A two-dimensional exciton moving across a magnetic field

An electron and a hole with mass ratio m_h/m_e = 4 have pseudomomentum K = 2 across a field B = 4, which puts their guiding centres K/B = 0.5 apart. In units with reduced mass and Coulomb coupling 1, their relative motion has H = ½(p + A)² + 1.28(x − 0.5)² + 1.28y² − 1/r, with A = (−1.2y, 1.2x). Enclose E, the lowest level, in the 2D continuum.

Bounds, including intermediate ones, are rounded outwards (lower ones down, upper ones up). Gaps and percentages come from the printed numbers.

Expanded, H = H₀ − 1/r with H₀ = ½p² + 2r² − 1.28x + 1.2L_z + 0.32. Its normal modes have Ω⁴ − 10.88Ω² + 6.5536 = 0, or Ω = 0.8 and 3.2. So its spectrum starts at E₀ = 2.

By the diamagnetic inequality, 0.44(p + A)² − 1/r ≥ −2/0.88. The rest of H is at least 0.572, so E ≥ −1.701. Giving 0.26p² to the attraction puts its level n = 1/2 at −2/0.52. Then H₀ − 0.26p² has Ω⁴ − 6.72Ω² + 0.2304 = 0, or Ω = 0.1856 and 2.586; and a classical minimum of −0.4992, so it's at least 0.886. Together, E ≥ −2.961. From above, the trial function e^(−λr) with n, m = 1/2, 0 has ⟨H⟩ = 0.5λ² − 2λ + 0.32 + 3/λ², and λ = 2.4 gives E ≤ −1.079.

To prove E ≥ ε, show that H − ε has no negative eigenvalue. For a share t of the kinetic energy, write H − ε = [t(p² + λ²)/2 − 1/r] + W. The bracket is diagonal in the Sturmians, which are Coulomb functions with the common exponent λ and ⟨1/r⟩ = 1. Its entries are tλn − 1, with n = radial nodes + |m| + ½, so only the first few are negative. If W ≥ 0, then W ≥ WP(PWP)⁻¹PW for any projector P (Aronszajn), and with P on a few Sturmians that leaves a finite matrix. For one function φ, with w = ⟨s, Wφ⟩ on each Sturmian s, the determinant changes sign, so that one negative eigenvalue is lifted, if ⟨φ, Wφ⟩ + Σw²/(tλn − 1) < 0. Sturmians left out of a table have w = 0.

Take t = 0.5, λ = 3 and ε = −1.31. Then H₀ − 0.25p² has Ω⁴ − 6.88Ω² + 0.3136 = 0, or Ω = 0.21421 and 2.6142; and a classical minimum of −72/175, so it's at least 1.0027. That is at least ε + tλ²/2 = 0.94, so W ≥ 0. For the single Sturmian φ with n, m = 1/2, 0, which L_z annihilates,
  Wφ = [0.75/r − 2.87 + 2r² − 1.28x]φ.
The table has each operator's element between s and φ at λ = 1. By scaling, w is their sum with the weights −2.87/3 ≈ −0.95667, 2/3³ ≈ 0.074074 and −1.28/3² ≈ −0.14222, plus 0.75 for s = φ.
s (n, m) | overlap | r² | x | w | tλn − 1 | w²/(tλn − 1)
1/2, 0 | 1/2 | 3/4 | 0 | 0.32722 | −0.25 | −0.42829
3/2, 0 | −1/2 | −9/4 | 0 | 0.31167 | 1.25 | 0.077711
3/2, 1 | 0 | 0 | 3√2/8 | −0.075424 | 1.25 | 0.0045510
3/2, −1 | 0 | 0 | 3√2/8 | −0.075424 | 1.25 | 0.0045510
5/2, 0 | 0 | 9/4 | 0 | 0.16667 | 2.75 | 0.010101
5/2, 1 | 0 | 0 | −√6/8 | 0.043546 | 2.75 | 6.90e-4
5/2, −1 | 0 | 0 | −√6/8 | 0.043546 | 2.75 | 6.90e-4
7/2, 0 | 0 | −3/4 | 0 | −0.055556 | 4.25 | 7.26e-4
The last column and ⟨φ, Wφ⟩ = 0.32722 add up to −0.0021 < 0. That lifts the bracket's only negative entry, so E ≥ −1.31.

A mixture φ = Σ c·s does better, at t = 0.23, λ = 5 and ε = −1.22. Then H₀ − 0.115p² has Ω⁴ − 9.04Ω² + 2.6896 = 0, or Ω = 0.5550 and 2.955; and a classical minimum of −0.06462, so it's at least 1.6903. That covers ε + tλ²/2 = 1.655. With ⟨X⟩ for ⟨s, Xφ⟩ at λ = 5,
  w = ⟨s, Wφ⟩ = 3.85·n·c − 10.96⟨1⟩ + 2⟨r²⟩ − 1.28⟨x⟩, as L_z annihilates φ.
s (n, m) | c | ⟨1⟩ | ⟨r²⟩ | ⟨x⟩ | w | tλn − 1 | w²/(tλn − 1)
1/2, 0 | 15 | 2.0000 | 0.19800 | 0 | 7.3510 | −0.425 | −127.15
3/2, 0 | −5 | −3.2000 | −0.78600 | 0 | 4.6250 | 0.725 | 29.504
3/2, 1 | 0 | 0 | 0 | 0.70004 | −0.89605 | 0.725 | 1.1075
3/2, −1 | 0 | 0 | 0 | 0.70004 | −0.89605 | 0.725 | 1.1075
5/2, 0 | 1 | 1.5000 | 1.2300 | 0 | −4.3550 | 1.875 | 10.115
5/2, 1 | 0 | 0 | 0 | −0.79608 | 1.0190 | 1.875 | 0.554
5/2, −1 | 0 | 0 | 0 | −0.79608 | 1.0190 | 1.875 | 0.554
7/2, 0 | 0 | −0.30000 | −0.95400 | 0 | 1.3800 | 3.025 | 0.630
7/2, 1 | 0 | 0 | 0 | 0.36373 | −0.46557 | 3.025 | 0.0717
7/2, −1 | 0 | 0 | 0 | 0.36373 | −0.46557 | 3.025 | 0.0717
9/2, 0 | 0 | 0 | 0.37200 | 0 | 0.74400 | 4.175 | 0.133
9/2, 1 | 0 | 0 | 0 | −0.067082 | 0.085865 | 4.175 | 0.00177
9/2, −1 | 0 | 0 | 0 | −0.067082 | 0.085865 | 4.175 | 0.00177
11/2, 0 | 0 | 0 | −0.060000 | 0 | −0.12000 | 5.325 | 0.00270
Here Σ cw = 82.79 and the last column sums to −83.30. Their total is negative, so E ≥ −1.22.

Now P takes all Sturmians with n ≤ N. The upper bound is Rayleigh–Ritz's in the same shells, with its own λ, and both are checked in interval arithmetic.
N | functions | λ | t | lower | upper | gap/binding | seconds, given λ
1/2 | 1 | 2.7 | 0.54 | −1.284 | −1.07 | 0.067 | 0.02
3/2 | 4 | 3.5 | 0.41 | −1.206 | −1.160 | 0.014 | 0.03
5/2 | 9 | 4 | 0.33 | −1.1951 | −1.1815 | 0.0043 | 0.02
9/2 | 25 | 4 | 0.336 | −1.18714 | −1.18669 | 1.4e-4 | 0.04
13/2 | 49 | 4 | 0.336 | −1.186865 | −1.1868443 | 6.5e-6 | 0.07
19/2 | 100 | 6 | 0.1652 | −1.18684986 | −1.18684964 | 6.9e-8 | 0.2
The binding energy obeys 3.18684964 ≤ E₀ − E ≤ 3.18684986, and relative gaps use its lower end. The earlier lower bounds fall short of the best upper one by 16% (diamagnetic inequality), 56% (shared kinetic energy), 3.9% (one-function projection) and 1.0% (mixture).

Perturbation theory from −2 adds 1.07 at first order, and −159/256 (|m| = 0) and −0.1344 (|m| = 1) at second order. Its total, −1.685, is below the best lower bound by 16% of the binding energy.

Keeping only the lowest angular momenta, at N = 9/2 and the same λ, with t searched afresh:
max abs(m) | its weight in ψ at N = 19/2 (uncertified) | lower | upper
0 | 0.98619 | −1.205 | −1.139
1 | 0.01359 | −1.18734 | −1.18584
2 | 2.1e-4 | −1.18715 | −1.18667
3 | 4.3e-6 | −1.18714 | −1.18669

The best Ritz function's moments (uncertified), with the first trial's in brackets, are ⟨1/r⟩ ≈ 4.59 (4.80), ⟨x²⟩ ≈ 0.123 (0.130), ⟨y²⟩ ≈ 0.113 (0.130), ⟨x⟩ ≈ 0.0758 (0) and ⟨L_z⟩ ≈ −0.00776 (0).

Varying m_h/m_e, which leaves E₀ the same:
m_h/m_e | binding at least | at most
1.25 | 3.0715 | 3.0716
2 | 3.1022 | 3.1023
4 | 3.1868 | 3.1869
5 | 3.2180 | 3.2181

The lowest level of H + gx is concave in g, and its slope is the mean ⟨x⟩. So the chords between lower bounds at ±g and E ≤ −1.18684964 enclose that mean.
g | lower at g | lower at −g | mean ≥ | ≤
0.4 | −1.16162502 | −1.22261234 | 0.063 | 0.090
0.04 | −1.18387063 | −1.18993407 | 0.0744 | 0.0772
0.004 | −1.18654724 | −1.18715357 | 0.07560 | 0.07599
The exciton's velocity is dE/dK = 0.64·(0.5 − ⟨x⟩), so 0.27136 ≤ dE/dK ≤ 0.27162, against 0.32 without the field.